Cutting a C₂₃H₁₇ radical with four hexagons into fragments: lower bounds in the extended Hubbard model

The molecule is C₂₃H₁₇, with the SMILES [CH2]c1ccc(C=Cc2cccc3ccc4ccccc4c23)cc1. Its 23 carbons, numbered in that order, have one π orbital each, and the 26 bonds are 1–2–…–21, 22–23, 2–23, 5–22, 8–21, 12–21 and 15–20. The Hamiltonian is H = −t Σ hᵢⱼ + U Σ nᵢ↑nᵢ↓ + V Σ (nᵢ − 1)(nⱼ − 1), where hᵢⱼ = Σσ (c†ᵢσ cⱼσ + h.c.) hops along a bond. Here t = 1, U = 6 and V = 1 on the bonds, so energies are in units of t.

We bound E₀, the lowest energy of this finite lattice model with 23 π electrons, using interacting pieces of at most six atoms.

Bounds are rounded outwards (lower ones down, upper ones up, after a tiny safety margin that can shift even round values). Gaps and percentages come from the printed numbers.

From above, the best determinant found gives −9.785 and a matrix-product state of bond dimension 300 gives E₀ ≤ −12.128, with a hopping energy of −21.7. For a lower bound, put xᵢ = nᵢ − 1 and qᵢ = xᵢ²/2. Since Σxᵢ = 0, the on-site terms equal 6Σqᵢ. If H is cut into pieces, E₀ is at least the sum of their lowest eigenvalues, each taken over all electron numbers N and spins S (Anderson's bound).

Start with the bonds. Each term is shared equally among those of the 26 pieces that contain it. Like pieces share a row.

piece | how many | N, S | energy ≥
−h₁₂ + 6q₁ + 2q₂ + x₁x₂ | 1 | 2, 0 | −1.0001
−h₂₃ + 2q₂ + 3q₃ + x₂x₃ | 12 | 2, 0 | −1.3861
−h₃₄ + 3(q₃ + q₄) + x₃x₄ | 9 | 2, 0 | −1.2361
−h₈,₂₁ + 2(q₈ + q₂₁) + x₈x₂₁ | 4 | 2, 0 | −1.5616

So E₀ ≥ −1.0001 − 12×1.3861 − 9×1.2361 − 4×1.5616 = −35.0046. The pieces' ground states disagree: ⟨q₂⟩ is 0.100 in {1, 2} but 0.162 in {2, 23} (the symmetry-averaged trial state has 0.095). Moving a little of a term to the piece where it contributes the higher energy raises the sum.

The next table tunes the shares, then adds a free-electron piece that spans the whole graph (its minimum is −Σ|one-electron levels|), and then lets overlapping pieces trade terms Sᵢ·Sⱼ, xᵢxⱼ and longer hops that cancel in the sum. A piece that lies inside a larger one is dropped. A linking piece is a bond that those rings miss, with its neighbours if that makes at most six.

pieces | how many | atoms in each | equal | tuned | free piece | trades | gap/hopping energy | seconds
bonds | 26 | 2 | −35.01 | −34.77 | −25.95 | −25.95 | 64% | 5.8
stars (an atom and its neighbours) | 22 | 3–4 | −19.16 | −15.34 | −15.34 | −15.24 | 14% | 12
connected triples | 36 | 3 | −21.45 | −18.06 | −17.93 | −17.91 | 27% | 18
hexagons with linking pieces | 8 | 4–6 | −17.06 | −15.11 | −15.08 | −14.91 | 13% | 32
connected sets of four | 56 | 4 | −20.61 | −14.79 | −14.79 | −14.29 | 10% | 130
bonds with all their neighbours | 25 | 4–6 | −18.30 | −14.26 | −14.26 | −13.83 | 7.8% | 100

For the bonds with all their neighbours, the three steps remove 65%, 0% and 7% of the equal shares' gap. The connected sets of four end above the hexagons with linking pieces, although the latter have up to six atoms.

Here is a whole certificate on the hexagons with linking pieces, with the shares from the column “tuned” rounded. A piece's slack is its mean in the trial state less its bound.

piece | copies | N, S | energy ≥ | slack
−h₁₂ − 0.5(h₂₃ + h₂,₂₃) + 6q₁ + 5.4q₂ + x₁x₂ + 0.3(x₂x₃ + x₂x₂₃) | 1 | 3, 1/2 or 5, 1/2 | −1.052 | 0.099
−0.5(h₂₃ + h₂,₂₃) − (h₃₄ + h₂₂,₂₃) − 0.7(h₄₅ + h₅,₂₂) + 0.6q₂ + 6(q₃ + q₂₃) + 5.7(q₄ + q₂₂) + q₅ + 0.7(x₂x₃ + x₂x₂₃) + x₃x₄ + x₂₂x₂₃ | 1 | 6, 0 | −2.368 | 0.265
−0.3(h₄₅ + h₅,₂₂) − h₅₆ − 0.8h₆₇ + 0.3(q₄ + q₂₂) + 5q₅ + 6q₆ + 1.1q₇ + x₄x₅ + x₅x₆ + x₅x₂₂ | 1 | 5, 1/2 | −1.332 | 0.227
0.1(q₆ + q₇) | 1 | 2, 0 or 2, 1 | −0.001 | 0.016
−0.2h₆₇ − (h₇₈ + h₈,₂₁) − 0.6h₈₉ − 0.1q₆ + 4.8q₇ + 6.1q₈ + 0.3q₉ + 1.6q₂₁ + x₆x₇ + x₇x₈ + x₈x₂₁ + 0.6x₈x₉ | 1 | 5, 1/2 | −1.703 | 0.441
−0.4h₈₉ − (h₉,₁₀ + h₁₀,₁₁ + h₁₁,₁₂) − 0.2h₁₂,₂₁ − 0.1q₈ + 5.7q₉ + 6(q₁₀ + q₁₁) + 2.7q₁₂ + 0.4x₈x₉ + x₉x₁₀ + x₁₀x₁₁ + x₁₁x₁₂ + 0.3x₁₂x₂₁ | 1 | 6, 0 | −2.069 | 0.316
−(h₁₂,₁₃ + h₁₃,₁₄ + h₁₄,₁₅ + h₂₀,₂₁) − 0.8h₁₂,₂₁ − 0.6h₁₅,₂₀ + 3.3q₁₂ + 6(q₁₃ + q₁₄) + 3.2q₁₅ + 3.7q₂₀ + 4.4q₂₁ + x₁₂x₁₃ + x₁₃x₁₄ + x₁₄x₁₅ + x₂₀x₂₁ + 0.7x₁₂x₂₁ + 0.6x₁₅x₂₀ | 1 | 6, 0 | −3.424 | 1.167
−(h₁₅,₁₆ + h₁₆,₁₇ + h₁₇,₁₈ + h₁₈,₁₉ + h₁₉,₂₀) − 0.4h₁₅,₂₀ + 2.8q₁₅ + 6(q₁₆ + q₁₇ + q₁₈ + q₁₉) + 2.3q₂₀ + x₁₅x₁₆ + x₁₆x₁₇ + x₁₇x₁₈ + x₁₈x₁₉ + x₁₉x₂₀ + 0.4x₁₅x₂₀ | 1 | 6, 0 | −3.215 | 0.505

So E₀ ≥ −1.052 − 2.368 − 1.332 − 0.001 − 1.703 − 2.069 − 3.424 − 3.215 = −15.164. The slacks add up to 3.036, which is this certificate's gap, and 38% of that lies in the piece on {12, 13, 14, 15, 20, 21}. The best entry in the table of all the cuts gives −13.83 ≤ E₀ ≤ −12.128.